Certified correlations of the spin-(½, ½, 3/2) Heisenberg triangular tube

Each cell n ∈ ℤ has spins aₙ, bₙ and cₙ of lengths ½, ½ and 3/2 (ħ = 1), and

H = Σₙ [aₙ·aₙ₊₁ + bₙ·bₙ₊₁ + cₙ·cₙ₊₁ + 1.5 (aₙ·bₙ + bₙ·cₙ + aₙ·cₙ)].

Bound the mean of O = cₙ·cₙ₊₁, averaged over n, in every ground state, and then other correlations.

Bounds, including those on probabilities, are rounded outwards (lower ones down, upper ones up). Widths and probabilities come from the printed bounds.

The spectrum of O runs from −3.75 to 2.25. A matrix-product state of bond dimension χ = 48 has energy at most U = −5.8024 per cell. A ground state of H is a trial state for H + tΣₙO, so if that operator's energy is at least L(t), then t⟨O⟩ ≥ L(t) − U.

For t = −1, that operator is the sum of the translates of

K = a₁·a₂ + b₁·b₂ + 0.75 a₁·b₁ + 0.75 a₂·b₂ + 0.75 b₁·c₁ + 0.75 b₂·c₂ + 0.75 a₁·c₁ + 0.75 a₂·c₂.

The lowest sectors of K begin at −3.775 for total spin 0, −3.616 for 1 and −2.983 for 2. So ⟨O⟩ ≤ (−3.775 + 5.8024)/(−1) ≤ −2.027.

Averaged over translations, any state's density matrix on the consecutive sites c₁, a₂, b₂, c₂, a₃, b₃, c₃, a₄, b₄ (written c₁…b₄) has equal marginals on its first and last six spins. Minimizing the energy over all such matrices, at round values of t picked with hindsight from the optimization below, gives:

t | L(t) | ⟨O⟩
−2 | −4.619 | ≤ −0.591
−1 | −3.626 | ≤ −2.176
−0.5 | −4.748 | ≤ −2.108
1 | −8.674 | ≥ −2.872
2 | −11.450 | ≥ −2.824
5 | −20.041 | ≥ −2.848

With t optimized for each side, and shown rounded, the interval closes as follows. Each row rests on separate certificates, which are not printed. Widths are fractions of the operator's spectral range.

best cluster tried of each length, by L(0) | L(0) | best t (lower, upper) | ⟨O⟩ | width | time
a₁…c₂ | −6.826 | 14.4, −1.085 | −3.741 to −2.080 | 28% | 0.1 s
c₁…c₃ | −6.148 | 6.6, −0.963 | −2.947 to −2.137 | 14% | 0.3 s
b₁…c₃ | −6.087 | 4.89, −0.8976 | −2.917 to −2.171 | 12% | 0.7 s
c₁…b₄ | −6.002 | 2.3, −0.834 | −2.823 to −2.189 | 11% | 4 s

Without any U, c₁…b₄ allows −3.001 to 2.25; with U = −4.62499 (χ = 1), −2.998 to −1.071; with U = −5.412 (χ = 2), −2.924 to −1.799; with U = −5.633 (χ = 4), −2.879 to −2.007; with U = −5.748 (χ = 8), −2.844 to −2.127.

The same method bounds other means. The last two columns, from the density matrix that gives L(0) and from the trial state, are uncertified.

operator | spectral range | proved on c₁…b₄ | width | at L(0) | trial state
aₙ·aₙ₊₁ | 1 | −0.453 to −0.140 | 31% | −0.331 | −0.309
cₙ·cₙ₊₁ | 6 | −2.823 to −2.189 | 11% | −2.585 | −2.451
aₙ·bₙ | 1 | 0.017 to 0.25 | 23% | 0.218 | 0.222
bₙ·cₙ | 2 | −1.226 to −0.603 | 31% | −1.027 | −1.022
cₙ·aₙ₊₁ | 2 | 0.380 to 0.75 | 19% | 0.670 | 0.657
bₙ·aₙ₊₁ | 1 | −0.398 to 0.014 | 41% | −0.197 | −0.188
bₙ·cₙ₊₁ | 2 | 0.397 to 0.75 | 18% | 0.696 | 0.657
cₙ·aₙ₊₂ | 2 | −0.956 to −0.172 | 39% | −0.631 | −0.546
aₙ·cₙ₊₁ | 2 | 0.397 to 0.75 | 18% | 0.696 | 0.657

These averages over n have consequences. The term 1.5 aₙ·bₙ has a positive mean energy, at least 0.025. The spins bₙ and cₙ add up to 1 with mean probability 67.6 to 98.8%. The sign of ⟨bₙ·aₙ₊₁⟩ stays open.